# Decoupling the two spins with squares of Cholesky vectors: one C=O bond and one C–C π bond of ketene with its C2–O bond stretched to 1.30 Å

Ketene (C₂H₂O, SMILES C=C=O, with its heavy atoms numbered from the left), with its C2–O bond stretched from 1.16 to 1.30 Å. It lies in the yz plane. Bond lengths in Å: C1–C2 1.29. We keep 6 electrons in 6 localized RHF/6-31G orbitals, and freeze the other 16. Filled in the mean field: 1 = σ(C2–O), 2 = πy(C2–O), 3 = πx(C1–C2). Empty: 4 = πy*(C2–O), 5 = πx*(C1–C2), 6 = σ*(C2–O). The exchange integrals (pq|pq) listed below are rounded up, to keep the repulsion positive.

H = Σ h_pq E_pq + ½ Σ (pq|rs) (E_pq E_rs − δ_qr E_ps), where E_pq = a†_p↑ a_q↑ + a†_p↓ a_q↓. It is defined by these rounded integrals, in millihartree, with h_pq = h_qp and (pq|rs) = (qp|rs) = (rs|pq). Any others are zero.
h11 = −3812, h22 = −2835, h33 = −2188, h44 = −2490, h55 = −2130, h66 = −2507, h16 = 135, h24 = 82, h35 = 389
(11|11) = 829, (11|22) = 602, (11|33) = 351, (11|44) = 553, (11|55) = 445, (11|66) = 747, (22|22) = 595, (22|33) = 288, (22|44) = 489, (22|55) = 360, (22|66) = 582, (33|33) = 471, (33|44) = 391, (33|55) = 461, (33|66) = 354, (44|44) = 554, (44|55) = 448, (44|66) = 552, (55|55) = 493, (55|66) = 445, (66|66) = 722
(12|12) = 63, (13|13) = 14, (14|14) = 31, (15|15) = 24, (16|16) = 188, (23|23) = 4, (24|24) = 144, (25|25) = 8, (26|26) = 32, (34|34) = 11, (35|35) = 133, (36|36) = 14, (45|45) = 17, (46|46) = 45, (56|56) = 33
(11|16) = −67, (11|24) = −50, (11|35) = −128, (22|16) = −99, (22|24) = −117, (22|35) = −82, (33|16) = 66, (33|24) = 72, (33|35) = 11, (44|16) = 28, (44|24) = 28, (44|35) = −98, (55|16) = 59, (55|24) = 55, (55|35) = −30, (66|16) = −67, (66|24) = −52, (66|35) = −123
(12|14) = 5, (12|26) = −11, (12|46) = 45, (13|15) = −16, (13|36) = 13, (13|56) = −19, (14|26) = 27, (14|46) = 18, (15|36) = −16, (15|56) = 21, (16|24) = 127, (16|35) = −32, (23|25) = −4, (23|34) = 6, (23|45) = −6, (24|35) = −17, (25|34) = −6, (25|45) = 6, (26|46) = 2, (34|45) = −11, (36|56) = −19

Proved bounds are rounded outwards, and the gaps between them come from the printed numbers. Means, estimates and other approximate numbers below are rounded one at a time, so a list of them can miss its exact total in the last digit, and one that shows as zero may just be small. The bounds and gains that are used to compare choices come from unrounded coefficients, so a proof with rounded ones can differ from them. Choices that are combined are tuned again together, so their gains do not simply add.

The aim is to bound the lowest energy E of 6 electrons from below. Every level has a state with three electrons of each spin. One spin then has 20 states, against 400 for both together. So the plan is to pay for the repulsion between opposite spins with squares, and to solve what is left for each spin exactly.

## A trial state

H is small enough to diagonalize numerically, so we use the ground state and its energy to choose a short trial state, allowing up to seven configurations and 26 determinants in all. For an upper bound, mix these configurations, where |↑↓2↑0↓⟩ means a†_1↑ a†_2↓ a†_3↑ a†_3↓ a†_4↑ a†_6↓ acting on the vacuum, and so on:
φ1 = |222000⟩
φ2 = |↑↑2↓0↓⟩ − 2|↑↓2↑0↓⟩ + |↑↓2↓0↑⟩ + |↓↑2↑0↓⟩ − 2|↓↑2↓0↑⟩ + |↓↓2↑0↑⟩
φ3 = |220020⟩
φ4 = |202200⟩
φ5 = |022002⟩
φ6 = |2↑2↓00⟩ − |2↓2↑00⟩
φ7 = |↑2↓0↑↓⟩ − |↑2↓0↓↑⟩ − |↓2↑0↑↓⟩ + |↓2↑0↓↑⟩
The determinant |222000⟩ has the energy −2·3812 − 2·2835 − 2·2188 + 829 + 595 + 471 + 4·602 + 4·351 + 4·288 − 2·63 − 2·14 − 2·4 = −10973. By the Slater–Condon rules, the lower triangle of ⟨φi|H + 10973|φj⟩ is
φ1: 0
φ2: 762, 21972
φ3: 133, 0, 774
φ4: 144, 492, 0, 915
φ5: 188, 492, 0, 0, 2497
φ6: −4, 762, 0, 286, 0, 1032
φ7: 96, 66, −12, 0, −12, 0, 5954
Take ψ = 100 φ1 − 3 φ2 − 16 φ3 − 15 φ4 − 7 φ5 + 6 φ6 − 2 φ7. Then ⟨ψ|H + 10973|ψ⟩ = −850392 and ⟨ψ|ψ⟩ = 10726, so E ≤ −10973 − 850392/10726 ≤ −11052.2.

## The repulsion between the spins

For one spin, let δn1 be the occupation of orbital 1 less its value in φ1, let T12 = a†_1 a_2 + a†_2 a_1, and so on, and let X_pq be δn_p for p = q and T_pq for p < q. Then
H = −4377 + H↑ + H↓ + C, with C = Σ (pq|rs) X_pq↑ X_rs↓.
Here H↑ has all the terms that act only on up electrons, along with the mean field of the down electrons in φ1, and likewise H↓. Eliminate δn6, since the δn add up to zero, and factorize C by Cholesky's method, each time taking the largest remaining diagonal element among the T that excite φ1. Stop at a limit of seven vectors. With the vectors rounded, and their weights lowered to keep the rest positive,
C = 187 L1↑ L1↓ + 126 L2↑ L2↓ + 57 L3↑ L3↓ + 31 L4↑ L4↓ + 23 L5↑ L5↓ + 10 L6↑ L6↓ + 9 L7↑ L7↓ + C′
L1 = T16 − 0.17 δn2 + 0.71 δn3 + 0.51 δn4 + 0.67 δn5 + 0.68 T24 − 0.17 T35
L2 = T35 − 0.04 δn1 + 0.28 δn2 + 1.23 δn3 + 0.32 δn4 + 0.9 δn5 + 0.04 T24
L3 = T24 + 0.04 δn1 − 0.78 δn2 + 0.48 δn3 + 0.24 δn4 + 0.3 δn5 − 0.01 T35
L4 = T26 − 0.34 T12 + 0.84 T14 + 0.06 T46
L5 = T15 − 0.67 T13 − 0.67 T36 + 0.88 T56
L6 = T34 + 0.55 T23 − 0.55 T25 − T45
L7 = T14 + 1.52 T12 + 0.11 T26 + 1.8 T46
Exact elimination shows that the matrix of C′ is positive too, so C′ is a sum of more such terms.

## The plain squares

The square (L↑ + L↓)² shows that L↑ L↓ ≥ −½ L↑² − ½ L↓². Using this for every term cancels the repulsion within each spin too, and leaves each spin the one-electron operator
F = −3590.5 − 822.5 δn1 − 288 δn2 − 291.5 δn3 − 25 δn4 + 48 δn5 + 342 δn6 − 18.5 T16 − 73 T24 + 25.5 T35
Its lowest eigenvalue, rounded down and checked in exact arithmetic, gives Onsager's bound, E ≥ −4377 − 2·3611.7 = −11600.4, which is about 548.2 below the upper bound. In φ1, each T_ia from a filled to an empty orbital has ⟨T_ia²⟩ = 1, so these squares have the mean Σ (ia|ia) = 31 + 24 + 188 + 144 + 8 + 32 + 11 + 133 + 14 = 585.

## Squares that nearly vanish

Let A be the anti-Hermitian partner of L, with a†_i a_a − a†_a a_i in place of each such T_ia, and no other terms. Then L + A annihilates φ1. For any w > 0 and any y,
w |L↑ + y A↑ + L↓/4w|² = ½ L↑ L↓ + w |L↑ + y A↑|² + L↓²/16w,
where |B|² = B†B, and the same square with the spins exchanged pays for the other half. The plain square has w = ¼ and y = 0. With y near 1, a larger w lowers φ1 less, but lowers the state that L excites more. Suppose that L has the weight K, and that the state excited by its first T lies Δ above φ1 in F. If nothing else mattered, the best values would be w = √(Δ² + K²)/4K and y = Δ/√(Δ² + K²), and would raise the bound by K + Δ − √(Δ² + K²).

That estimate takes each vector alone, and ignores all other states and terms. The last column is what each really adds to those above it, with every w and y tuned (computed, not proved).

| vector | K | Δ | estimated w | estimated gain | computed gain |
| --- | --- | --- | --- | --- | --- |
| L1 | 187 | 1164.5 | 1.6 | 172.1 | 191.1 |
| L2 | 126 | 339.5 | 0.7 | 103.4 | 96.5 |
| L3 | 57 | 263 | 1.2 | 50.9 | 36.4 |
| L4 | 31 | 630 | 5.1 | 30.2 | 50.3 |
| L5 | 23 | 870.5 | 9.5 | 22.7 | 26.2 |
| L6 | 10 | 266.5 | 6.7 | 9.8 | 8.9 |
| L7 | 9 | 797.5 | 22.2 | 8.9 | 0.3 |

Treat L1, L2, L3, L4, L5 and L6, and keep the plain squares for the rest. Each spin is then left with the matrix F − Σ K (w |L + y A|² + L²/16w − ½ L²). Rounding can spoil the best w and y, so for a proof we tune them three times, with different safety margins, and keep the best rounded set.
Tuning gives (w, y) = (0.39, 0.87) for L1, (w, y) = (0.54, 0.95) for L2, (w, y) = (0.32, 0.91) for L3, (w, y) = (2.2, 1.18) for L4, (w, y) = (1.17, 1) for L5 and (w, y) = (1.11, 0.99) for L6. With one spin's occupations written in a row, the lowest diagonal elements of its matrix are then about
111000: −3390, 110100: −3310, 101100: −3359, 110010: −3368, 101010: −3229, 100110: −3364, 100101: −3276, 100011: −3222
Its lowest eigenvector has a weight of about 0.66 on the mean field, and its lowest eigenvalue is at least −3406.9. So E ≥ −4377 − 2·3406.9 = −11190.8.

The lower bound is at most 138.6 below the upper bound. Evaluating each nonnegative part in ψ shows where that slack lies.

| part | slack |
| --- | --- |
| the squares for L1 | 36.1 |
| the squares for L2 | 5.2 |
| the squares for L3 | 14.8 |
| the squares for L4 | 4.5 |
| the squares for L5 | 4.0 |
| the squares for L6 | 3.0 |
| the plain squares for the rest of C | 26.5 |
| each spin's matrix, above its lowest eigenvalue | 44.5 |

## Recentring

Each spin can now move away from the mean field without paying for the repulsion between the two spins' displacements. To make it pay, measure each X from a new centre x. Then
C = Σ (pq|rs) [(X↑ − x)_pq (X↓ − x)_rs + x_pq (X↑ + X↓ − x)_rs].
Treat the first term as before, with the same A, and give each spin its own linear term and half of the constant. The best centres are the means of the X in the lowest state, or mixture of states, that results.

In the present eigenvector, the largest means are about −0.27 for δn2, 0.87 for T24 and −0.53 for T35. With every vector treated, and the centres tuned to suit, going back to the plain square would lose about 5.3 for L7 (computed, not proved). So treat L7 too. For that choice, a numerical search leads to the centres −0.11 for δn2, −0.05 for δn3, 0.11 for δn4, 0.05 for δn5, −0.05 for T16, 0.03 for T24 and −0.01 for T35.
Tuning gives (w, y) = (0.5, 0.82) for L1, (w, y) = (0.56, 0.91) for L2, (w, y) = (0.37, 0.81) for L3, (w, y) = (1.79, 1.07) for L4, (w, y) = (1.26, 1.01) for L5, (w, y) = (0.66, 1.1) for L6 and (w, y) = (0.39, 0.9) for L7. With one spin's occupations written in a row, the lowest diagonal elements of its matrix are then about
111000: −3378, 110100: −3288, 101100: −3348, 110010: −3352, 101010: −3192, 100110: −3339, 101001: −3113, 100101: −3183
Its lowest eigenvector has a weight of about 1.00 on the mean field, and its lowest eigenvalue is at least −3379.3. So E ≥ −4377 − 2·3379.3 = −11135.6.

The lower bound is at most 83.4 below the upper bound. Evaluating each nonnegative part in ψ shows where that slack lies.

| part | slack |
| --- | --- |
| the squares for L1 | 23.3 |
| the squares for L2 | 5.0 |
| the squares for L3 | 11.7 |
| the squares for L4 | 2.1 |
| the squares for L5 | 3.9 |
| the squares for L6 | 3.5 |
| the squares for L7 | 2.8 |
| the plain squares for the rest of C | 18.8 |
| each spin's matrix, above its lowest eigenvalue | 12.2 |
| rounding of the total and of the rows above | 0.1 |

## Result

So −11135.6 ≤ E ≤ −11052.2 is proved for this Hamiltonian. The window is 83.4 millihartree wide, against the 79.2 by which the upper bound lies below the mean-field determinant. Diagonalizing in floating point gives E ≈ −11059.6, which isn't part of the proof.

# The same method for one C=O bond and one C–C π bond of ketene with its C2–O bond stretched to 1.50 Å

Ketene (C₂H₂O, SMILES C=C=O, with its heavy atoms numbered from the left), with its C2–O bond stretched from 1.16 to 1.50 Å. It lies in the yz plane. Bond lengths in Å: C1–C2 1.29. We keep 6 electrons in 6 localized RHF/6-31G orbitals, and freeze the other 16. Filled in the mean field: 1 = σ(C2–O), 2 = πy(C2–O), 3 = πx(C1–C2). Empty: 4 = πy*(C2–O), 5 = πx*(C1–C2), 6 = σ*(C2–O). The exchange integrals (pq|pq) listed below are rounded up, to keep the repulsion positive.

H = Σ h_pq E_pq + ½ Σ (pq|rs) (E_pq E_rs − δ_qr E_ps), where E_pq = a†_p↑ a_q↑ + a†_p↓ a_q↓. It is defined by these rounded integrals, in millihartree, with h_pq = h_qp and (pq|rs) = (qp|rs) = (rs|pq). Any others are zero.
h11 = −3277, h22 = −2641, h33 = −2148, h44 = −2377, h55 = −2002, h66 = −2516, h16 = 91, h24 = 57, h35 = 364
(11|11) = 697, (11|22) = 535, (11|33) = 354, (11|44) = 512, (11|55) = 413, (11|66) = 663, (22|22) = 620, (22|33) = 263, (22|44) = 425, (22|55) = 308, (22|66) = 579, (33|33) = 469, (33|44) = 404, (33|55) = 469, (33|66) = 330, (44|44) = 551, (44|55) = 442, (44|66) = 498, (55|55) = 495, (55|66) = 391, (66|66) = 697
(12|12) = 42, (13|13) = 18, (14|14) = 38, (15|15) = 30, (16|16) = 188, (23|23) = 3, (24|24) = 114, (25|25) = 5, (26|26) = 29, (34|34) = 13, (35|35) = 140, (36|36) = 13, (45|45) = 17, (46|46) = 37, (56|56) = 25
(11|16) = −9, (11|24) = −20, (11|35) = −125, (22|16) = −121, (22|24) = −132, (22|35) = −71, (33|16) = 81, (33|24) = 68, (33|35) = 4, (44|16) = 69, (44|24) = 51, (44|35) = −100, (55|16) = 82, (55|24) = 60, (55|35) = −20, (66|16) = −79, (66|24) = −68, (66|35) = −111
(12|14) = 16, (12|26) = −13, (12|46) = 32, (13|15) = −21, (13|36) = 14, (13|56) = −19, (14|26) = 21, (14|46) = 27, (15|36) = −17, (15|56) = 24, (16|24) = 116, (16|35) = −38, (23|25) = −2, (23|34) = 5, (23|45) = −5, (24|35) = −17, (25|34) = −5, (25|45) = 6, (26|46) = −1, (34|45) = −12, (36|56) = −16

The aim is to bound the lowest energy E of 6 electrons from below. Every level has a state with three electrons of each spin. One spin then has 20 states, against 400 for both together.

## A trial state

H is small enough to diagonalize numerically, so we use the ground state and its energy to choose a short trial state, allowing up to seven configurations and 26 determinants in all. For an upper bound, mix these configurations, where |↑↓2↑0↓⟩ means a†_1↑ a†_2↓ a†_3↑ a†_3↓ a†_4↑ a†_6↓ acting on the vacuum, and so on:
φ1 = |222000⟩
φ2 = |↑↑2↓0↓⟩ − 2|↑↓2↑0↓⟩ + |↑↓2↓0↑⟩ + |↓↑2↑0↓⟩ − 2|↓↑2↓0↑⟩ + |↓↓2↑0↑⟩
φ3 = |220020⟩
φ4 = |022002⟩
φ5 = |202200⟩
φ6 = |2↑2↓00⟩ − |2↓2↑00⟩
φ7 = |↑2↓0↑↓⟩ − |↑2↓0↓↑⟩ − |↓2↑0↑↓⟩ + |↓2↑0↓↑⟩
The determinant |222000⟩ has the energy −2·3277 − 2·2641 − 2·2148 + 697 + 620 + 469 + 4·535 + 4·354 + 4·263 − 2·42 − 2·18 − 2·3 = −9864. By the Slater–Condon rules, the lower triangle of ⟨φi|H + 9864|φj⟩ is
φ1: 0
φ2: 696, 14598
φ3: 140, 0, 706
φ4: 188, 504, 0, 1638
φ5: 114, 504, 0, 0, 919
φ6: 0, 1146, 0, 0, 366, 826
φ7: 110, 72, 0, 0, 0, 0, 4110
Take ψ = 200 φ1 − 9 φ2 − 35 φ3 − 19 φ4 − 25 φ5 + 19 φ6 − 5 φ7. Then ⟨ψ|H + 9864|ψ⟩ = −3974467 and ⟨ψ|ψ⟩ = 44005, so E ≤ −9864 − 3974467/44005 ≤ −9954.3.

## The repulsion between the spins

For one spin, let δn1 be the occupation of orbital 1 less its value in φ1, let T12 = a†_1 a_2 + a†_2 a_1, and so on, and let X_pq be δn_p for p = q and T_pq for p < q. Then
H = −4090 + H↑ + H↓ + C, with C = Σ (pq|rs) X_pq↑ X_rs↓.
Eliminate δn6, since the δn add up to zero, and factorize C by Cholesky's method, each time taking the largest remaining diagonal element among the T that excite φ1. Stop at a limit of seven vectors. With the vectors rounded, and their weights lowered to keep the rest positive,
C = 186 L1↑ L1↓ + 131 L2↑ L2↓ + 41 L3↑ L3↓ + 37 L4↑ L4↓ + 29 L5↑ L5↓ + 17 L6↑ L6↓ + 12 L7↑ L7↓ + C′
L1 = T16 + 0.37 δn1 − 0.22 δn2 + 0.85 δn3 + 0.79 δn4 + 0.86 δn5 + 0.62 T24 − 0.2 T35
L2 = T35 + 0.24 δn2 + 1.11 δn3 + 0.3 δn4 + 0.93 δn5 − 0.01 T16 + 0.05 T24
L3 = T24 + 0.13 δn1 − 0.95 δn2 + 0.73 δn3 + 0.61 δn4 + 0.54 δn5 + 0.02 T16 − 0.01 T35
L4 = T14 + 0.42 T12 + 0.55 T26 + 0.71 T46
L5 = T15 − 0.7 T13 − 0.57 T36 + 0.8 T56
L6 = T26 − 1.21 T12 + 0.04 T14 − 0.87 T46
L7 = T34 + 0.38 T23 − 0.38 T25 − 0.92 T45
Exact elimination shows that the matrix of C′ is positive too, so C′ is a sum of more such terms.

## The plain squares

The square (L↑ + L↓)² shows that L↑ L↓ ≥ −½ L↑² − ½ L↓². Using this for every term cancels the repulsion within each spin too, and leaves each spin the one-electron operator
F = −3172 − 611.5 δn1 − 211.5 δn2 − 304 δn3 − 80 δn4 + 22 δn5 + 133.5 δn6 + 11 T16 − 83.5 T24 + 13.5 T35
Its lowest eigenvalue, rounded down and checked in exact arithmetic, gives Onsager's bound, E ≥ −4090 − 2·3213.3 = −10516.6, which is about 562.3 below the upper bound. In φ1, each T_ia from a filled to an empty orbital has ⟨T_ia²⟩ = 1, so these squares have the mean Σ (ia|ia) = 38 + 30 + 188 + 114 + 5 + 29 + 13 + 140 + 13 = 570.

## Squares that nearly vanish

The last column is what each really adds to those above it, with every w and y tuned (computed, not proved).

| vector | K | Δ | estimated w | estimated gain | computed gain |
| --- | --- | --- | --- | --- | --- |
| L1 | 186 | 745 | 1.0 | 163.1 | 165.5 |
| L2 | 131 | 326 | 0.7 | 105.7 | 102.5 |
| L3 | 41 | 131.5 | 0.8 | 34.8 | 20.6 |
| L4 | 37 | 531.5 | 3.6 | 35.7 | 17.4 |
| L5 | 29 | 633.5 | 5.5 | 28.3 | 27.4 |
| L6 | 17 | 345 | 5.1 | 16.6 | 0.1 |
| L7 | 12 | 224 | 4.7 | 11.7 | 5.3 |

Treat L1, L2, L3, L4 and L5, and keep the plain squares for the rest.
Tuning gives (w, y) = (0.32, 0.81) for L1, (w, y) = (0.55, 0.9) for L2, (w, y) = (0.27, 0.75) for L3, (w, y) = (0.42, 1.09) for L4 and (w, y) = (0.96, 0.97) for L5. With one spin's occupations written in a row, the lowest diagonal elements of its matrix are then about
111000: −3001, 110100: −2900, 101100: −2999, 110010: −2976, 101010: −2891, 100110: −2974, 101001: −2779, 100011: −2764
Its lowest eigenvector has a weight of about 0.46 on the mean field, and its lowest eigenvalue is at least −3046.6. So E ≥ −4090 − 2·3046.6 = −10183.2.

The lower bound is at most 228.9 below the upper bound.

| part | slack |
| --- | --- |
| the squares for L1 | 45.0 |
| the squares for L2 | 4.5 |
| the squares for L3 | 21.8 |
| the squares for L4 | 11.8 |
| the squares for L5 | 5.6 |
| the plain squares for the rest of C | 47.3 |
| each spin's matrix, above its lowest eigenvalue | 92.9 |

## Recentring

Each spin can now move away from the mean field without paying for the repulsion between the two spins' displacements. To make it pay, measure each X from a new centre x.

In the present eigenvector, the largest means are about −0.50 for δn2, 0.50 for δn4 and 0.99 for T24. With every vector treated, and the centres tuned to suit, going back to the plain square would lose about 9.3 for L6 and 11.6 for L7 (computed, not proved). So treat L6 and L7 too. For that choice, a numerical search leads to the centres −0.01 for δn1, −0.16 for δn2, −0.06 for δn3, 0.16 for δn4, 0.06 for δn5, 0.01 for δn6, −0.15 for T16 and 0.08 for T24.
Tuning gives (w, y) = (0.43, 0.76) for L1, (w, y) = (0.53, 0.9) for L2, (w, y) = (0.31, 0.7) for L3, (w, y) = (0.78, 1.06) for L4, (w, y) = (1, 1) for L5, (w, y) = (0.42, 0.86) for L6 and (w, y) = (0.56, 1.12) for L7. With one spin's occupations written in a row, the lowest diagonal elements of its matrix are then about
111000: −2982, 110100: −2924, 101100: −2965, 110010: −2959, 101010: −2832, 100110: −2962, 110001: −2809, 100101: −2811
Its lowest eigenvector has a weight of about 0.99 on the mean field, and its lowest eigenvalue is at least −2986.1. So E ≥ −4090 − 2·2986.1 = −10062.2.

The lower bound is at most 107.9 below the upper bound.

| part | slack |
| --- | --- |
| the squares for L1 | 26.8 |
| the squares for L2 | 5.0 |
| the squares for L3 | 18.4 |
| the squares for L4 | 5.9 |
| the squares for L5 | 5.5 |
| the squares for L6 | 4.7 |
| the squares for L7 | 4.0 |
| the plain squares for the rest of C | 20.3 |
| each spin's matrix, above its lowest eigenvalue | 17.2 |
| rounding of the total and of the rows above | 0.1 |

## Result

So −10062.2 ≤ E ≤ −9954.3 is proved for this Hamiltonian. The window is 107.9 millihartree wide, against the 90.3 by which the upper bound lies below the mean-field determinant. Diagonalizing in floating point gives E ≈ −9968.5, which isn't part of the proof.

# The same method for 6 electrons in 6 orbitals of ketene with its C2–O bond stretched to 2.00 Å

Ketene (C₂H₂O, SMILES C=C=O, with its heavy atoms numbered from the left), with its C2–O bond stretched from 1.16 to 2.00 Å. It lies in the yz plane. Bond lengths in Å: C1–C2 1.29. We keep 6 electrons in 6 localized RHF/6-31G orbitals, and freeze the other 16. Filled in the mean field: 1 = σ(C2–O), 2 = py(O), 3 = πx(C1–C2). Empty: 4 = py(C2), 5 = πx*(C1–C2), 6 = σ*(C2–O). The exchange integrals (pq|pq) listed below are rounded up, to keep the repulsion positive.

H = Σ h_pq E_pq + ½ Σ (pq|rs) (E_pq E_rs − δ_qr E_ps), where E_pq = a†_p↑ a_q↑ + a†_p↓ a_q↓. It is defined by these rounded integrals, in millihartree, with h_pq = h_qp and (pq|rs) = (qp|rs) = (rs|pq). Any others are zero.
h11 = −2629, h22 = −2344, h33 = −2028, h44 = −2190, h55 = −1826, h66 = −2370, h16 = 24, h24 = 2, h35 = 320
(11|11) = 614, (11|22) = 357, (11|33) = 376, (11|44) = 526, (11|55) = 425, (11|66) = 430, (22|22) = 768, (22|33) = 197, (22|44) = 261, (22|55) = 216, (22|66) = 673, (33|33) = 463, (33|44) = 427, (33|55) = 472, (33|66) = 236, (44|44) = 601, (44|55) = 462, (44|66) = 318, (55|55) = 505, (55|66) = 263, (66|66) = 735
(12|12) = 9, (13|13) = 31, (14|14) = 76, (15|15) = 50, (16|16) = 96, (23|23) = 1, (24|24) = 14, (25|25) = 1, (26|26) = 36, (34|34) = 15, (35|35) = 143, (36|36) = 5, (45|45) = 20, (46|46) = 14, (56|56) = 9
(11|16) = 89, (11|24) = 18, (11|35) = −134, (22|16) = −128, (22|24) = −69, (22|35) = −47, (33|16) = 71, (33|24) = 22, (33|35) = 5, (44|16) = 107, (44|24) = 33, (44|35) = −106, (55|16) = 84, (55|24) = 24, (55|35) = −13, (66|16) = −117, (66|24) = −50, (66|35) = −67
(12|14) = 13, (12|26) = −13, (12|46) = 6, (13|15) = −37, (13|36) = 11, (13|56) = −15, (14|26) = 1, (14|46) = 30, (15|36) = −14, (15|56) = 20, (16|24) = 28, (16|35) = −34, (23|34) = 1, (23|45) = −1, (24|35) = −6, (25|34) = −1, (25|45) = 2, (26|46) = −4, (34|45) = −14, (36|56) = −6

The aim is to bound the lowest energy E of 6 electrons from below. Every level has a state with three electrons of each spin. One spin then has 20 states, against 400 for both together.

## A trial state

H is small enough to diagonalize numerically, so we use the ground state and its energy to choose a short trial state, allowing up to seven configurations and 26 determinants in all. For an upper bound, mix these configurations, where |↑↓2↑0↓⟩ means a†_1↑ a†_2↓ a†_3↑ a†_3↓ a†_4↑ a†_6↓ acting on the vacuum, and so on:
φ1 = |222000⟩
φ2 = |220020⟩
φ3 = |022200⟩
φ4 = |↑↑2↓0↓⟩ − 2|↑↓2↑0↓⟩ + |↑↓2↓0↑⟩ + |↓↑2↑0↓⟩ − 2|↓↑2↓0↑⟩ + |↓↓2↑0↑⟩
φ5 = |2↑2↓00⟩ − |2↓2↑00⟩
φ6 = |202002⟩
φ7 = |022002⟩
The determinant |222000⟩ has the energy −2·2629 − 2·2344 − 2·2028 + 614 + 768 + 463 + 4·357 + 4·376 + 4·197 − 2·9 − 2·31 − 2·1 = −8519. By the Slater–Condon rules, the lower triangle of ⟨φi|H + 8519|φj⟩ is
φ1: 0
φ2: 143, 680
φ3: 76, 0, 707
φ4: 168, 0, −36, 3990
φ5: −2, 0, −26, 1416, 756
φ6: 36, 0, 0, −36, −8, 181
φ7: 96, 0, 14, 132, 0, 9, 1341
Take ψ = 100 φ1 − 19 φ2 − 10 φ3 − 7 φ4 + 11 φ5 − 15 φ6 − 6 φ7. Then ⟨ψ|H + 8519|ψ⟩ = −673949 and ⟨ψ|ψ⟩ = 11552, so E ≤ −8519 − 673949/11552 ≤ −8577.3.

## The repulsion between the spins

For one spin, let δn1 be the occupation of orbital 1 less its value in φ1, let T12 = a†_1 a_2 + a†_2 a_1, and so on, and let X_pq be δn_p for p = q and T_pq for p < q. Then
H = −3705 + H↑ + H↓ + C, with C = Σ (pq|rs) X_pq↑ X_rs↓.
Eliminate δn6, since the δn add up to zero, and factorize C by Cholesky's method, each time taking the largest remaining diagonal element among the T that excite φ1. Stop at a limit of seven vectors. With the vectors rounded, and their weights lowered to keep the rest positive,
C = 142 L1↑ L1↓ + 87 L2↑ L2↓ + 75 L3↑ L3↓ + 49 L4↑ L4↓ + 35 L5↑ L5↓ + 14 L6↑ L6↓ + 5 L7↑ L7↓ + C′
L1 = T35 − 0.47 δn1 + 0.14 δn2 + 0.5 δn3 − 0.27 δn4 + 0.38 δn5 − 0.24 T16 − 0.04 T24
L2 = T16 + 2.16 δn1 − 0.07 δn2 + 2.33 δn3 + 2.45 δn4 + 2.44 δn5 + 0.3 T24
L3 = T14 + 0.17 T12 + 0.01 T26 + 0.39 T46
L4 = T15 − 0.74 T13 − 0.28 T36 + 0.4 T56
L5 = T26 − 0.36 T12 + 0.01 T14 − 0.12 T46
L6 = T34 + 0.07 T23 − 0.07 T25 − 0.93 T45
L7 = T24 + 1.51 δn1 − 2.76 δn2 + 2.36 δn3 + 2.95 δn4 + 2.1 δn5 + 0.09 T16 − 0.05 T35
Exact elimination shows that the matrix of C′ is positive too, so C′ is a sum of more such terms.

## The plain squares

The square (L↑ + L↓)² shows that L↑ L↓ ≥ −½ L↑² − ½ L↓². Using this for every term cancels the repulsion within each spin too, and leaves each spin the one-electron operator
F = −2625 − 373 δn1 − 114.5 δn2 − 285 δn3 − 132 δn4 + 36 δn5 − 139.5 δn6 + 78 T16 − 44 T24 + 0.5 T35
Its lowest eigenvalue, rounded down and checked in exact arithmetic, gives Onsager's bound, E ≥ −3705 − 2·2702.3 = −9109.6, which is about 532.3 below the upper bound. In φ1, each T_ia from a filled to an empty orbital has ⟨T_ia²⟩ = 1, so these squares have the mean Σ (ia|ia) = 76 + 50 + 96 + 14 + 1 + 36 + 15 + 143 + 5 = 436.

## Squares that nearly vanish

The last column is what each really adds to those above it, with every w and y tuned (computed, not proved).

| vector | K | Δ | estimated w | estimated gain | computed gain |
| --- | --- | --- | --- | --- | --- |
| L1 | 142 | 321 | 0.6 | 112.0 | 117.3 |
| L2 | 87 | 233.5 | 0.7 | 71.3 | 95.0 |
| L3 | 75 | 241 | 0.8 | 63.6 | 6.6 |
| L4 | 49 | 409 | 2.1 | 46.1 | 31.8 |
| L5 | 35 | −25 | no room | no room | 0.0 |
| L6 | 14 | 153 | 2.7 | 13.4 | 3.4 |
| L7 | 5 | −17.5 | no room | no room | 2.9 |

Treat L1, L2 and L4, and keep the plain squares for the rest.
Tuning gives (w, y) = (0.48, 0.92) for L1, (w, y) = (0.29, 1.05) for L2 and (w, y) = (0.67, 0.88) for L4. With one spin's occupations written in a row, the lowest diagonal elements of its matrix are then about
111000: −2522, 101100: −2555, 110010: −2482, 100110: −2517, 101001: −2581, 100101: −2515, 100011: −2543, 000111: −2491
Its lowest eigenvector has a weight of about 0.00 on the mean field, and its lowest eigenvalue is at least −2582. So E ≥ −3705 − 2·2582 = −8869.

The lower bound is at most 291.7 below the upper bound.

| part | slack |
| --- | --- |
| the squares for L1 | 8.7 |
| the squares for L2 | 25.8 |
| the squares for L4 | 13.7 |
| the plain squares for the rest of C | 132.2 |
| each spin's matrix, above its lowest eigenvalue | 111.2 |
| rounding of the total and of the rows above | 0.1 |

## Recentring

Each spin can now move away from the mean field without paying for the repulsion between the two spins' displacements. To make it pay, measure each X from a new centre x.

In the present eigenvector, the largest means are about −1.00 for δn2, 1.00 for δn6 and −0.32 for T35. With every vector treated, and the centres tuned to suit, going back to the plain square would lose about 31.4 for L3, 9.5 for L5, 8.4 for L6 and 11.0 for L7 (computed, not proved). So treat L3, L5 and L7 too. For that choice, a numerical search leads to the centres −0.12 for δn1, −0.25 for δn2, −0.04 for δn3, 0.18 for δn4, 0.04 for δn5, 0.19 for δn6, −0.35 for T16, 0.25 for T24 and −0.06 for T35.
Tuning gives (w, y) = (0.5, 0.81) for L1, (w, y) = (0.35, 0.92) for L2, (w, y) = (0.4, 0.72) for L3, (w, y) = (0.62, 1.04) for L4, (w, y) = (0.32, 0.57) for L5 and (w, y) = (0.3, 1.1) for L7. With one spin's occupations written in a row, the lowest diagonal elements of its matrix are then about
111000: −2503, 101100: −2495, 110001: −2478, 101001: −2514, 100101: −2454, 100011: −2458, 010011: −2460, 000111: −2467
Its lowest eigenvector has a weight of about 0.00 on the mean field, and its lowest eigenvalue is at least −2514.4. So E ≥ −3705 − 2·2514.4 = −8733.8.

The lower bound is at most 156.5 below the upper bound.

| part | slack |
| --- | --- |
| the squares for L1 | 10.4 |
| the squares for L2 | 22.3 |
| the squares for L3 | 14.8 |
| the squares for L4 | 13.5 |
| the squares for L5 | 8.4 |
| the squares for L7 | 15.6 |
| the plain squares for the rest of C | 46.7 |
| each spin's matrix, above its lowest eigenvalue | 24.6 |
| rounding of the total and of the rows above | 0.2 |

## Result

So −8733.8 ≤ E ≤ −8577.3 is proved for this Hamiltonian. The window is 156.5 millihartree wide, against the 58.3 by which the upper bound lies below the mean-field determinant. Diagonalizing in floating point gives E ≈ −8597.7, which isn't part of the proof.